Weighted clusters for a compass–Heisenberg-type model on a six-coordinated tetragonal net, K = (1, 1), J = 0.3

Spins 1/2 with Pauli matrices σ = (X, Y, Z) sit on an infinite six-coordinated tetragonal net. Its 3D cell has eight sites (A1 to A8), and A7(1,0,0) is A7 shifted by (1,0,0) cells. Each cell's 24 bonds form two symmetry classes:
class 1, K₁ = 1: x-bonds A1–A4, A1–A7(1,0,0), A2–A6(0,1,0), A2–A8, A3–A4(0,1,−1), A3–A7(1,1,0), A5–A6(1,1,0), A5–A8(1,0,−1) (making chains)
class 2, K₂ = 1: y-bonds A1–A2, A1–A2(0,0,1), A3–A5, A3–A5(0,0,−1), A4–A6, A4–A6(0,0,1), A7–A8, A7–A8(0,0,−1); z-bonds A1–A5, A1–A5(0,0,1), A2–A3, A2–A3(0,0,1), A4–A8, A4–A8(0,0,1), A6–A7, A6–A7(0,0,1) (making one-dimensional strands)
H = Σ K σᵞᵢσᵞⱼ + J Σ σᵢ·σⱼ counts each bond once, with J = 0.3. Here γ is the bond's own axis. Bound the ground-state energy per site, e.

Bounds are rounded outwards (lower ones down, upper ones up). Unless stated otherwise, gaps and percentages come from the printed numbers.

Let k₁, k₂ be the means of ⟨σᵞσᵞ⟩ over each class and c₁, c₂ those of ⟨σ·σ⟩ over each class. Then e = k₁ + 2k₂ + 0.3 c₁ + 0.6 c₂. A symmetry that permutes the bonds' axes permutes X, Y and Z with them, by a rotation that includes time reversal if the permutation is odd. One bond is diagonal in Bell states, with levels −1.9, −0.7, 1.3, 1.3. Term by term, e ≥ −3 × 1.9 = −5.7000.

Any state bounds e from above. These repeat a unit along the given cell vectors, perhaps with commuting or disjoint gates on top, so that interval arithmetic can evaluate them on the infinite lattice.
optimized unit | repeated by | e ≤
eight unentangled spins | (1,0,0) (0,1,0) (0,0,1) | −1.9 + 10⁻⁶
eight spins with 24 commuting gates exp(−iθSᶻSᶻ), one a bond, in local axes | (1,0,0) (0,1,0) (0,0,1) | −2.2646
one 16-site cluster | (1,0,0) (0,1,0) (0,0,2) | −2.1880
one 16-site cluster joined by four 4-site gates | (1,0,0) (0,1,0) (0,0,2) | −2.2434

For Anderson's cluster bound, spread one cell's total couplings, 8 for k₁, 16 for k₂, 2.4 for c₁ and 4.8 for c₂, over the matching terms in a cluster, to make an operator W. Averaged over its symmetry copies, ⟨W⟩ = 8e in the ground state, so e ≥ λ/8 for its lowest eigenvalue λ. The weights can be tuned, and other terms added with weights that cancel over equivalent places, since neither changes that average. These are six of 48 clusters tried with tuned weights, each the best trade-off of bound and simplicity in its size range, except V, picked as a weaker contrast:
I, A1 with four of its six neighbours: A1, A2, A5(0,0,1), A4, A7(1,0,0)
II, A1 with its six neighbours: A1, A5, A2(0,0,1), A2, A5(0,0,1), A4, A7(1,0,0)
III, A1 with its six neighbours and two further sites: A1, A5, A2(0,0,1), A2, A5(0,0,1), A4, A7(1,0,0), A8, A8(1,0,0)
IV, A1 with its six neighbours and four further sites: A1, A5, A2(0,0,1), A2, A5(0,0,1), A4, A7(1,0,0), A3, A3(0,0,2), A8(0,0,1), A8(1,0,−1)
V, a class-2 square with six of its 14 neighbours and one further site: A1, A2, A1(0,0,−1), A5, A4(0,0,−1), A7(1,0,0), A3(0,−1,0), A3, A3(0,0,1), A2(0,0,1), A5(0,0,−1)
VI, A1 with its six neighbours and five further sites: A1, A5, A2(0,0,1), A3(0,0,1), A2, A5(0,0,1), A4, A7(1,0,0), A8, A8(1,0,0), A3, A3(0,0,2)

The table has certified lower bounds on e, with the number of free weights in brackets. The gap is from a row's best bound to the best trial state's energy, relative to that energy's magnitude, 2.2646.
cluster | sites | bonds by class | equal weights | tuned weights | added pair terms | added four-site terms | gap | seconds
I | 5 | 2+2 | −3.1180 | none free | −3.1115 (2) | none free | 37% | <0.1
II | 7 | 2+4 | −2.7298 | −2.7298 (2) | −2.6765 (11) | −2.6753 (14) | 18% | 0.3
III | 9 | 4+6 | −3.0473 | −2.6728 (6) | −2.5613 (23) | not run | 13% | 0.8
IV | 11 | 4+10 | −3.0745 | −2.6417 (10) | −2.5536 (43) | not run | 13% | 23
V | 11 | 4+12 | −3.1173 | −2.9052 (12) | −2.8052 (46) | not run | 24% | 20
VI | 12 | 4+14 | −2.9921 | −2.6293 (14) | −2.5504 (62) | not run | 13% | 49
On VI, tuned weights close 50% of the gap from −2.9921 and added pair terms 11%. The 9 sites of III beat the 11 of V by 0.2439.

Number the sites of VI from 1 to 12. Each row's terms share its weight evenly.
for | terms | equal weight | mean in a ground state of that W | tuned weight
k₁ | 1–7, 1–8 | 4 | −0.633 | 5.8
k₁ | 5–9, 6–10 | 4 | −0.670 | 2.2
k₂ | 1–2, 1–3 | 16/7 | −0.332 | 4
k₂ | 1–5, 1–6 | 16/7 | −0.298 | 7.3
k₂ | 2–4, 3–4 | 16/7 | −0.578 | 0.2
k₂ | 2–11, 3–12 | 16/7 | −0.759 | 0.8
k₂ | 4–5, 4–6 | 16/7 | −0.461 | 1.4
k₂ | 5–11, 6–12 | 16/7 | −0.492 | 1.1
k₂ | 7–9, 8–10 | 16/7 | −0.591 | 1.2
c₁ | 1–7, 1–8 | 1.2 | −1.553 | 2.4
c₁ | 5–9, 6–10 | 1.2 | −1.943 | 0
c₂ | 1–2, 1–3 | 24/35 | −0.866 | 2.8
c₂ | 1–5, 1–6 | 24/35 | −1.006 | 2.2
c₂ | 2–4, 3–4 | 24/35 | −1.423 | 0.1
c₂ | 2–11, 3–12 | 24/35 | −2.077 | −0.1
c₂ | 4–5, 4–6 | 24/35 | −1.110 | 0.1
c₂ | 5–11, 6–12 | 24/35 | −1.249 | 0
c₂ | 7–9, 8–10 | 24/35 | −1.753 | −0.3
Equal weights let k₂ be −0.759 on 2–11 but −0.298 on the equivalent 1–5. Tuning gives these two terms the weights 0.40 and 3.7, and both means become −0.474 in a mixture of the tuned W's lowest states. With these rounded weights, interval Cholesky factorization proves W ≥ −21.0400, so e ≥ −2.6300. The table's −2.6293 comes from a separate certificate, with the weights tuned to seven decimals.

That optimum still tells apart operators that the lattice makes equivalent. Added terms equalize the sets (a), (b) and (c) in turn, each the best of up to four tried, using ten of the 48 further free weights.
set | added terms | mean just before its turn | weight
(a) | X₁X₂, X₁X₃ | −0.395 | −0.22
(a) | X₁X₅, X₁X₆ | −0.411 | −0.17
(a) | X₃X₄, X₂X₄ | −0.296 | 1.32
(a) | X₃X₁₂, X₂X₁₁ | −0.300 | 1.08
(a) | X₄X₆, X₄X₅ | −0.324 | 0.17
(a) | X₅X₁₁, X₆X₁₂ | −0.335 | 0.31
(a) | X₇X₉, X₈X₁₀ | −0.585 | −2.49
(b) | X₅X₁₀, X₆X₉ | −0.241 | 0.18
(b) | X₈X₁₁, X₇X₁₂ | −0.419 | −0.18
(c) | Y₂Y₆, Z₃Z₅ | 0.331 | −0.53
(c) | Y₃Y₅, Z₂Z₆ | 0.396 | 0.66
(c) | Y₄Y₁₁, Z₄Z₁₂ | 0.330 | −0.14
(c) | Y₄Y₁₂, Z₄Z₁₁ | 0.391 | 0.01
The 18 earlier weights are now 5.65, 2.35, 5.8, 5.46, 1.49, 0.93, 1.09, 1.2, 0.03, 2.7, −0.3, 2.48, 2.95, −0.79, −0.6, −0.1, −0.26, 1.12. With this rounding, W ≥ −20.5528, so e ≥ −2.5691, a gain of 0.0609. With unrounded weights, the three steps bring 93%, 2% and 5% of the gain. The table's −2.5504 comes from a separate certificate, with all 62 free weights tuned to seven decimals.

The best lower bound is the table's entry for VI with added pair terms, whose certificate isn't printed. So −2.5504 ≤ e ≤ −2.2646, which is 0.3646 to 0.6504 below the unentangled state's −1.9. Diagonalizing 16 sites with periods (1,0,0) (0,1,0) (0,0,2) gives an uncertified −2.4783.
uncertified mean | optimum of cluster VI | best trial state | difference × coefficient in e
k₁ | −0.4623 | −0.8327 | −0.3704
k₂ | −0.4520 | −0.1911 | 0.5218
c₁ | −1.3295 | −1.0124 | 0.0951
c₂ | −1.3085 | −1.2433 | 0.0391
The last column adds up to 0.2856, which differs from cluster VI's gap of 0.2858 as its optimum's means are only approximate.

Retuning cluster IV, without added terms, at other values of J gives these bounds, beside its uncertified means:
J | e ≥ | k₁ | k₂ | c₁ | c₂
−0.3 | −1.7160 | −0.65 | −0.39 | −0.17 | 0.58
−0.1 | −1.5663 | −0.55 | −0.48 | −0.19 | 0.31
0.1 | −1.8888 | −0.54 | −0.50 | −1.12 | −1.24
0.5 | −3.4203 | −0.49 | −0.48 | −1.28 | −1.32
0.7 | −4.2072 | −0.48 | −0.48 | −1.30 | −1.32
1.1 | −5.7909 | −0.47 | −0.48 | −1.32 | −1.33
Used as a trial state at another J, the original ground state has energy e + (c₁ + 2c₂)(J − 0.3), which can't be below that row's bound. Since e ≤ −2.2646, J = 1.1 gives c₁ + 2c₂ ≥ (−5.7909 + 2.2646)/0.8 ≥ −4.408 and J = 0.1 gives c₁ + 2c₂ ≤ (−1.8888 + 2.2646)/(−0.2) ≤ −1.879.